Effective mass along ∇x from the ground state's density, in a hexagonal lattice with plane group p6mm

In the infinite continuum, H = −∇² + (∇²√ρ)/√ρ has ground state √ρ, where

ρ = 1 + 0.4 C₁
C₁ = cos x + cos y + cos(x − y)

The coordinates are the phases of the reciprocal basis vectors, in which ∇² = ∂x² + ∂x∂y + ∂y². For small k along ∇x the lowest band is φ|k|². Bound φ = m/m*, which is also a mean-field condensate's superfluid fraction at this density.

Bounds are rounded outwards (lower ones down, upper ones up). Percentages come from the printed numbers.

For periodic u, the state √ρ exp(iκ(x + u)) has energy κ²J, where J = ⟨ρ|∇(x + u)|²⟩ is a mean over the cell. The best u is exact to order κ², so φ = min J. Subdivision and a term-by-term estimate prove 0.39 ≤ ρ ≤ 2.2, so φ ≥ 0.39. By Cauchy–Schwarz, any conserved current also gives a lower bound. A uniform one gives φ ≥ 1/⟨1/ρ⟩ ≥ 0.80. At fixed x, ρ averages to 1 + 0.4 cos x, so the best u(x) gives the harmonic mean of that, φ ≤ 0.92.

Any u has a residual r = ∇·ρ∇(x + u), and correcting it would lower J by exactly ⟨r (−∇·ρ∇)⁻¹ r⟩. Replacing ρ there by its extremes puts the minimum between J − R/0.39 and J − R/2.2, where R = ⟨r (−∇²)⁻¹ r⟩. These five waves are needed, with −∇²f = tf:

wave | t | mean square
f₁ = sin x | 1 | 1/2
f₂ = sin y + sin(x − y) | 1 | 1
f₃ = sin(2x − y) + sin(x + y) | 3 | 1
f₄ = sin 2x | 4 | 1/2
f₅ = sin 2y + sin(2x − 2y) | 4 | 1

∇x·∇C₁ = −f₁ − 0.5 f₂. So u = 0 has r = −0.4 f₁ − 0.2 f₂ and R = 0.4²×(1/2)/1 + 0.2²×1/1 ≈ 0.1200, giving 0.69 ≤ φ ≤ 0.95, which gains nothing from below. Next vary u in f₁ and f₂.

−∇·(C₁∇f₁) = (1/4) f₂ + (3/4) f₃ + f₄
−∇·(C₁∇f₂) = (1/2) f₁ − (1/4) f₂ + (3/4) f₃ + f₅

With coefficients c₁ and c₂, J = 1 + 0.4 c₁ + 0.4 c₂ + 0.5 c₁² + 0.2 c₁c₂ + 0.9 c₂². Near its minimum, u = −0.36 f₁ − 0.18 f₂ has J ≈ 0.8909 and
r = −0.004 f₁ − 0.002 f₂ + 0.162 f₃ + 0.144 f₄ + 0.072 f₅.
Then R ≈ 0.01265 (its largest parts being 69% from f₃, 20% from f₄ and 10% from f₅), so 0.858 ≤ φ ≤ 0.886. The best u has the symmetry of ∇x·∇ρ, and all such waves up to a cutoff give:

symmetrized waves in u | J ≤ | φ ≥ | φ ≤ | width/(1 − φ) | time
2 with t ≤ 1 | 0.891 | 0.857 | 0.886 | 24% | 0.8 ms
5 with t ≤ 4 | 0.8797 | 0.8761 | 0.8790 | 2.4% | 5 ms
11 with t ≤ 12 | 0.878309 | 0.878229 | 0.878295 | 0.054% | 0.7 ms
25 with t ≤ 27 | 0.87826782 | 0.87826697 | 0.87826767 | 0.00058% | 0.8 ms

So 1.13860504 ≤ m*/m ≤ 1.13860596. Second order in ρ − 1 gives 1 − 0.1200, which is provably too high, by about 1.4% of 1 − φ.

Changing the modulation gives:

ρ | second order | certified φ
1 + 0.2 C₁ | 0.970 | [0.970, 0.971]
1 − 0.2 C₁ | 0.970 | [0.967, 0.968]